Casimir inequalities for a spin-(3/2, ½, 3/2) Heisenberg strip with three sites, one triangle and two squares per cell

Each cell n ∈ ℤ has spins aₙ, bₙ and cₙ of lengths 3/2, ½ and 3/2 (ħ = 1), and

H = Σₙ [4 (aₙ·bₙ + bₙ·bₙ₊₁) + 3 aₙ·cₙ + 2 (aₙ·aₙ₊₁ + bₙ·cₙ + cₙ·aₙ₊₂)].

Bound the ground-state energy per cell, e, in exact rationals by adding angular momenta.

Bounds and percentage ranges are rounded outwards (lower ends down, upper ends up), but a fraction's decimal after ≈ is rounded to the nearest. The gap and percentages come from the printed bounds.

Averaged over n, let x = ⟨aₙ·bₙ⟩, y = ⟨aₙ·cₙ⟩, z = ⟨aₙ·aₙ₊₁⟩, u = ⟨bₙ·cₙ⟩, v = ⟨bₙ·bₙ₊₁⟩ and w = ⟨cₙ·aₙ₊₂⟩, so that e = 4x + 3y + 2z + 2u + 4v + 2w. A block here is two groups of spins, with one coupling inside each and one between them. The pairs in a group of total length A add up to [A(A + 1) − Σs(s + 1)]/2, and groups of lengths A ≥ B have a scalar product in [−B(A + 1), AB]. A block's lowest level is a linear inequality on the means, and a linear program combines these.

Single bonds give x ≥ −5/4, y ≥ −15/4, z ≥ −15/4, u ≥ −5/4, v ≥ −3/4 and w ≥ −15/4, so e ≥ −5 − 45/4 − 15/2 − 5/2 − 3 − 15/2 = −147/4 = −36.75.

Blocks of three spins:
- (a₁ + b₁ + c₁)² ≥ 3/4 (spin ½ or more) puts its three pairs' sum at or above (3/4 − 2×15/4 − 3/4)/2, so x + y + u ≥ −15/4 (the last optimum had −25/4).
- b₂·(b₁ + a₂) ≥ −½×(2 + 1), so x + v ≥ −3/2 (was −2).
- a₁·(c₁ + a₂) ≥ −3/2×(3 + 1), so y + z ≥ −6 (was −15/2).
- c₁·(a₁ + a₃) ≥ −3/2×(3 + 1), so y + w ≥ −6 (was −15/2).
- a₃·(c₁ + a₂) ≥ −3/2×(3 + 1), so z + w ≥ −6 (was −15/2).
- b₂·(b₁ + b₃) ≥ −½×(1 + 1), so v ≥ −1/2 (was −3/4).
Then e = 2(x + y + u) + 2(x + v) + (1/2)(y + z) + (1/2)(y + w) + (3/2)(z + w) + 2v ≥ −15/2 − 3 − 3 − 3 − 9 − 1 = −53/2 = −26.5. An optimal point is x = −1, y = −3, z = −3, u = 1/4, v = −1/2, w = −3.

Blocks of up to four spins:
- With a₁ + c₁ of length 0, 1, 2 or 3, 4 b₁·(a₁ + c₁) + a₁·c₁ is at least 0 − 15/4 = −15/4, −4 − 11/4 = −27/4, −6 − 3/4 = −27/4 or −8 + 9/4 = −23/4, so 4x + y + 4u ≥ −27/4.
- b₂·(b₁ + a₂ + b₃) ≥ −½×(5/2 + 1), so x + 2v ≥ −7/4 (was −2).
- a₃·(c₁ + a₂ + c₃) ≥ −3/2×(9/2 + 1), so y + z + w ≥ −33/4 (was −9).
Then e = (2/3)(x + y + u) + (1/3)(4x + y + 4u) + 2(x + 2v) + 2(y + z + w) ≥ −5/2 − 9/4 − 7/2 − 33/2 = −99/4 = −24.75. An optimal point is x = −3/4, y = −11/4, z = −11/4, u = −1/4, v = −1/2, w = −11/4. Such blocks of five or six gain nothing in x, y, z, u, v and w alone.

Bring in the uncoupled p = ⟨cₙ·bₙ₊₂⟩, which must cancel in the end:
- With a₃ + b₃ of length 1 or 2, (c₁ + c₃)·(a₃ + b₃) + 2 a₃·b₃ is at least −4 − 5/2 = −13/2 or −8 + 3/2 = −13/2, so 2x + y + u + w + p ≥ −13/2.
- a₃·(c₁ + a₂ + c₃ + a₄) ≥ −3/2×(6 + 1), so y + 2z + w ≥ −21/2 (was −11).
- c₁·b₃ ≤ ½×3/2, so p ≤ 3/4.
Then e = (x + y + u) + (2x + y + u + w + p) + (x + 2v) + (y + 2z + w) + 2v − p ≥ −15/4 − 13/2 − 7/4 − 21/2 − 1 − 3/4 = −97/4 = −24.25. An optimal point is x = −3/4, y = −11/4, z = −5/2, u = −1/4, v = −1/2, w = −11/4, p = 3/4.

Bring in the uncoupled q = ⟨cₙ·cₙ₊₂⟩, which must cancel in the end:
- With c₁ + b₃ + c₃ of length ½, 3/2, 5/2 or 7/2, 7 a₃·(c₁ + b₃ + c₃) + 3 (c₁·b₃ + c₁·c₃ + b₃·c₃) is at least −35/4 − 45/4 = −20, −105/4 − 27/4 = −33, −147/4 + 3/4 = −36 or −189/4 + 45/4 = −36, so 7x + 7y + 3u + 7w + 3p + 3q ≥ −36.
- With b₃ + c₃ of length 1 or 2, −4 c₁·(b₃ + c₃) + 3 b₃·c₃ is at least −6 − 15/4 = −39/4 or −12 + 9/4 = −39/4, so 3u − 4p − 4q ≥ −39/4.
Then e = (11/12)(x + y + u) + (1/12)(4x + y + 4u) + (1/7)(7x + 7y + 3u + 7w + 3p + 3q) + (7/4)(x + 2v) + (y + 2z + w) + (3/28)(3u − 4p − 4q) + (1/2)v ≥ −55/16 − 9/16 − 36/7 − 49/16 − 21/2 − 117/112 − 1/4 = −24. An optimal point is x = −3/4, y = −11/4, z = −21/8, u = −1/4, v = −1/2, w = −5/2, p = 3/4, q = 3/2.

All two-group blocks of up to six among nine consecutive spins (ordered a₁, b₁, c₁, a₂, …), with 24 unknowns, give e ≥ −95/4 = −23.75 from 16 inequalities, a separate certificate that is not printed. The uncoupled p and q were picked with hindsight, by trying subsets of the means in this program's certificate.

From above, take products of blocks in which two groups at full length are coupled to their least total spin. The projection theorem gives the moments, and a bond between blocks has their product. Periods of 1, 2 and 3 cells were searched.
- Single spins, repeated every two cells: point a₁, b₂, c₂ up and b₁, c₁, a₂ down. Then x = −3/4, y = −9/4, z = −9/4, u = 3/4, v = −1/4 and w = −9/4, so e ≤ −73/4 = −18.25.
- Pairs: nothing lower was found.
- Up to four spins, repeated every two cells: couple b₁ + c₁ + a₂ (spin 7/2) with b₂ to total spin 3, pointing down, so that, for example, ⟨b₁·b₂⟩ = −9/28, ⟨c₁·b₂⟩ = −27/28, ⟨bᶻ₁⟩ = −27/56, ⟨cᶻ₁⟩ = −81/56 and ⟨bᶻ₂⟩ = 3/8; point a₁, c₂ up. Then x = (−81/112 − 27/28)/2 = −27/32, y = −243/112, z = −243/112, u = (3/4 + 9/16)/2 = 21/32, v = (−9/28 − 81/448)/2 = −225/896 and w = −243/112, so e ≤ −4089/224 ≈ −18.2545.

Numerically, weighted clusters of 8 spins certify e ≥ −22.616 (0.3 s for the best cluster tried), and a matrix-product state of bond dimension 32 certifies e ≤ −21.417 (2 s). The gap between the rational bounds −95/4 (from all two-group blocks) and −4089/224 is 5.50, about 26% of |e| ≈ 21.417. By the numerical bounds, the rational lower bound's own error is 20 to 43% of that gap.

The matrix-product state has x = −0.893, y = −2.743, z = −2.254, u = 0.641, v = −0.357, w = −2.481, p = 0.637 and q = 2.068 (uncertified). Its excess over −24, which includes its own error, is the sum of each inequality's slack times its multiplier:

inequality | slack | multiplier | product
x + y + u ≥ −15/4 | 0.755 | 11/12 | 0.692
4x + y + 4u ≥ −27/4 | 2.999 | 1/12 | 0.250
7x + 7y + 3u + 7w + 3p + 3q ≥ −36 | 3.219 | 1/7 | 0.460
x + 2v ≥ −7/4 | 0.143 | 7/4 | 0.250
y + 2z + w ≥ −21/2 | 0.768 | 1 | 0.768
3u − 4p − 4q ≥ −39/4 | 0.853 | 3/28 | 0.091
v ≥ −1/2 | 0.143 | 1/2 | 0.072

These products, from the rounded means, add up to 2.583.

With coupling J on the z, u and w bonds, e = 4x + 3y + Jz + Ju + 4v + Jw. Keep to coupled pairs. Other blocks then matter too:
- a₁·(b₁ + c₁) ≥ −3/2×(2 + 1), so x + y ≥ −9/2.
- a₃·(c₁ + b₃ + c₃) ≥ −3/2×(7/2 + 1), so x + y + w ≥ −27/4.
- c₁·(b₁ + a₃) ≥ −3/2×(2 + 1), so u + w ≥ −9/2.
- b₂·(b₁ + c₂ + b₃) ≥ −½×(5/2 + 1), so u + 2v ≥ −7/4.
- a₃·(c₁ + a₂ + a₄) ≥ −3/2×(9/2 + 1), so 2z + w ≥ −33/4.

J | optimal x, y, z, u, v, w | e ≥
0 to 3/2 | −3/4, −15/4, −9/4, 3/4, −1/2, −9/4 | −65/4 − (15/4)J
3/2 to 12/5 | −3/4, −11/4, −9/4, −1/4, −1/2, −13/4 | −53/4 − (23/4)J
12/5 to 4 | −3/4, −9/4, −9/4, −3/8, −1/2, −15/4 | −47/4 − (51/8)J
4 to 12 | −3/8, −9/4, −9/4, −3/4, −1/2, −15/4 | −41/4 − (27/4)J
12 to 16 | 1/8, −9/4, −5/2, −5/4, −1/4, −13/4 | −29/4 − 7J